The transverse-field Ising model on a triply bridged pair of tetrahedra, at Γ = 1

With Pauli matrices on 8 sites, H = C − Γ Σ Xᵢ and C = Σ J ZᵢZⱼ over 15 bonds:
J = −1 on 1–2, 1–3, 1–4, 2–3, 2–4, 2–7, 3–4, 3–6, 4–5, 5–6, 5–7, 5–8, 6–7, 6–8, 7–8
Bound the lowest energy E₀.

Bounds are rounded outwards (lower ones down, upper ones up), and the values g(b) are rounded down before they are summed. Errors come from the printed bounds.

C is least, −15, in 2 configurations, such as all up. So −15 − 8×1 = −23 ≤ E₀ ≤ −15. Give each site half of its bonds' energy, of size at most ½Σ|J|. Xᵢ anticommutes with that, so E₀ ≥ −2×√(1² + 1.5²) − 6×√(1² + 2²) ≥ −17.022.

No off-diagonal element is positive, so E₀ ≥ min Hψ/ψ over configurations, for any ψ > 0 (Barta). Take ψ = r^(C/2) with r = 0.622. If flipping site i raises C by 2bᵢ, then Hψ/ψ = Σ g(bᵢ) with g(b) = −b/2 − 0.622ᵇ, which is at least −2.15 at b = 4, −1.741 at 3, −1.387 at 2, −1.122 at 1, −1 at 0, −1.108 at −1, −1.585 at −2, −2.656 at −3, −4.681 at −4. The worst configuration at each value of C:
C | configurations | down spins of the worst | Hψ/ψ
−15 | 2 | {} | 6g(4) + 2g(3) ≥ −16.382
−9 | 6 | {1} | 3g(4) + g(3) + 3g(2) + g(−3) ≥ −15.008
−7 | 12 | {2} | 2g(4) + g(3) + 3g(2) + g(1) + g(−4) ≥ −16.005
−5 | 24 | {1,2} | 2g(4) + g(3) + g(2) + 2g(0) + g(−1) + g(−2) ≥ −12.121
−3 | 24 | {2…7} | 6g(2) + 2g(−3) ≥ −13.634
−1 | 36 | {1,5} | 4g(2) + g(1) + g(0) + g(−3) + g(−4) ≥ −15.007
1 | 66 | {2,5} | 2g(2) + 2g(1) + 2g(0) + 2g(−4) ≥ −16.38
3 | 56 | {1,2,3,5} | 2g(1) + 4g(0) + 2g(−4) ≥ −15.606
5 | 24 | {2,3,5} | g(1) + 2g(0) + g(−1) + 3g(−2) + g(−4) ≥ −13.666
7 | 6 | {1,2,5,6} | 2g(−1) + 6g(−2) ≥ −11.726
So Barta's bound is E₀ ≥ −16.382.

The eigenvector certifies −16.09048 ≤ E₀ ≤ −16.09047. It has mean X ≈ 0.28, and weight ≈ 0.86 on the 2 minima of C. Optimized Barta and Rayleigh bounds, with sizes counted after symmetry, and errors from that upper end relative to the 1.09047 that it gains below −15:
  log ψ ∝ C (1 parameter): −16.380 (27%) and −15.838 (23%)
  a weight per bond (3 parameters): −16.249 (15%) and −15.902 (17%)
  + ZᵢZⱼ at distance 2 (5 parameters): −16.194 (9.5%) and −16.038 (4.8%)
  + all ZᵢZⱼ (6 parameters): −16.179 (8.1%) and −16.040 (4.6%)
  + any function of each bᵢ (9 parameters): −16.104 (1.2%) and −16.0856 (0.45%)
Minimizing ⟨H⟩ subject only to ⟨O†O⟩ ≥ 0 needs no enumeration. It gives −16.277 (17%; 20 moments) with O spanned by 1 and single Paulis, −16.277 (17%; 40 moments) with bond ZZ too and −16.0981 (0.70%; 204 moments, 0.2 s) with all bond strings.

The two simple lower bounds at other fields, each retuned:
Γ | anticommutation ≥ | r | Barta ≥ | E₀ ≤
0.25 | −15.14 | 0.43 | −15.10 | −15.06
3 | −28.35 | 0.8278 | −26.86 | −25.83
10 | −81.42 | 0.9488 | −80.73 | −80.40